A particle in a wavy disc with the harmonics 2 and 3

A hard wall follows (0.8ρ cos t, ρ sin t), with ρ = 1 + 0.15 cos 2t + 0.1 cos 3t. Bound the lowest eigenvalue λ of the continuum −∇² inside.

Bounds, including those on the sums u and v, are rounded outwards (lower ones down, upper ones up). Percentages come from the printed bounds.

The area is 0.813π, so Faber–Krahn gives λ ≥ 7.113. In polar coordinates, these two sums solve −∇²ψ = k²ψ exactly, for k = 2.67 and 2.77:

u = J₀(2.67r) + 0.05 J₁(2.67r) cos θ + 0.12 J₂(2.67r) cos 2θ + 0.61 J₃(2.67r) cos 3θ − 0.26 J₄(2.67r) cos 4θ − 1.8 J₅(2.67r) cos 5θ − 3.9 J₆(2.67r) cos 6θ
v = J₀(2.77r) − 0.02 J₁(2.77r) cos θ + 0.13 J₂(2.77r) cos 2θ + 0.61 J₃(2.77r) cos 3θ − 0.24 J₄(2.77r) cos 4θ − 1.5 J₅(2.77r) cos 5θ − 3.1 J₆(2.77r) cos 6θ

Along the part of the wall that symmetry doesn't repeat, with each term rounded to four decimals and left out if that gives zero:

t | r, θ | u on the wall | v on the wall
0° | 1.000, 0.0° | −0.1291 + 0.0225 + 0.0560 + 0.1515 − 0.0238 − 0.0469 − 0.0237 = 0.0065 | −0.1726 − 0.0084 + 0.0618 + 0.1629 − 0.0247 − 0.0459 − 0.0230 = −0.0499
15° | 0.978, 18.5° | −0.1026 + 0.0222 + 0.0441 + 0.0820 − 0.0061 + 0.0019 + 0.0076 = 0.0491 | −0.1469 − 0.0083 + 0.0488 + 0.0883 − 0.0063 + 0.0019 + 0.0074 = −0.0151
30° | 0.918, 35.8° | −0.0244 + 0.0206 + 0.0166 − 0.0380 + 0.0144 + 0.0322 + 0.0121 = 0.0335 | −0.0701 − 0.0079 + 0.0185 − 0.0411 + 0.0150 + 0.0316 + 0.0118 = −0.0422
45° | 0.842, 51.3° | 0.0845 + 0.0171 − 0.0106 − 0.0935 + 0.0120 + 0.0050 − 0.0056 = 0.0089 | 0.0389 − 0.0067 − 0.0120 − 0.1017 + 0.0126 + 0.0049 − 0.0055 = −0.0695
60° | 0.787, 65.2° | 0.1659 + 0.0119 − 0.0292 − 0.0855 + 0.0017 − 0.0132 − 0.0053 = 0.0463 | 0.1215 − 0.0047 − 0.0330 − 0.0933 + 0.0018 − 0.0130 − 0.0052 = −0.0259
75° | 0.790, 77.9° | 0.1618 + 0.0059 − 0.0412 − 0.0530 − 0.0071 − 0.0141 + 0.0019 = 0.0542 | 0.1174 − 0.0023 − 0.0466 − 0.0578 − 0.0074 − 0.0139 + 0.0019 = −0.0087
90° | 0.850, 90.0° | 0.0721 − 0.0490 − 0.0138 + 0.0096 = 0.0189 | 0.0264 − 0.0550 − 0.0145 + 0.0094 = −0.0337
105° | 0.929, 102.1° | −0.0391 − 0.0053 − 0.0485 + 0.0770 − 0.0124 + 0.0296 + 0.0047 = 0.0060 | −0.0847 + 0.0020 − 0.0541 + 0.0832 − 0.0130 + 0.0290 + 0.0046 = −0.0330
120° | 0.978, 114.8° | −0.1018 − 0.0098 − 0.0358 + 0.1394 + 0.0035 + 0.0353 − 0.0179 = 0.0129 | −0.1462 + 0.0037 − 0.0396 + 0.1502 + 0.0037 + 0.0345 − 0.0174 = −0.0111
135° | 0.970, 128.7° | −0.0915 − 0.0148 − 0.0121 + 0.1279 + 0.0195 − 0.0094 − 0.0123 = 0.0073 | −0.1361 + 0.0056 − 0.0134 + 0.1378 + 0.0202 − 0.0092 − 0.0120 = −0.0071
150° | 0.918, 144.2° | −0.0244 − 0.0206 + 0.0166 + 0.0380 + 0.0144 − 0.0322 + 0.0121 = 0.0039 | −0.0701 + 0.0079 + 0.0185 + 0.0411 + 0.0150 − 0.0316 + 0.0118 = −0.0074
165° | 0.863, 161.5° | 0.0530 − 0.0256 + 0.0397 − 0.0624 − 0.0040 − 0.0011 + 0.0038 = 0.0034 | 0.0072 + 0.0099 + 0.0446 − 0.0678 − 0.0042 − 0.0011 + 0.0037 = −0.0077
180° | 0.840, 180.0° | 0.0867 − 0.0275 + 0.0484 − 0.1036 − 0.0132 + 0.0215 − 0.0090 = 0.0033 | 0.0411 + 0.0107 + 0.0544 − 0.1127 − 0.0139 + 0.0212 − 0.0088 = −0.0080

A fine grid with a bound on the second derivative proves u ≥ 0.0032 and v ≤ −0.0068 on the whole wall. As v(0) = 1, a nodal domain of v lies inside, so λ ≤ 2.77² = 7.6729. If u were negative somewhere inside, that nodal domain would have the level 2.67², and so by Faber–Krahn an area of at least 0.8112π. For r ≤ 0.1, |Jₘ(x)| ≤ (x/2)ᵐ/m! gives u ≥ J₀(0.267) − 0.008 > 0. The remaining area 0.803π is too small. So u is positive, and by Barta λ ≥ 2.67² = 7.1289. Linear programs for the coefficients, which must leave a margin for the gaps in the grid, give:

highest order | lower | upper | gap/upper | time
0 | 5.78 | 9.51 | 39% | 0.2 s
1 | 5.92 | 9.16 | 35% | 0.3 s
2 | 5.92 | 8.77 | 32% | 0.3 s
4 | 6.94 | 7.80 | 11% | 0.5 s
7 | 7.24 | 7.52 | 3.7% | 0.7 s
11 | 7.332 | 7.427 | 1.3% | 1.1 s
17 | 7.367 | 7.392 | 0.34% | 1.6 s

The best lower bound, 7.367, beats Faber–Krahn by 3.6%.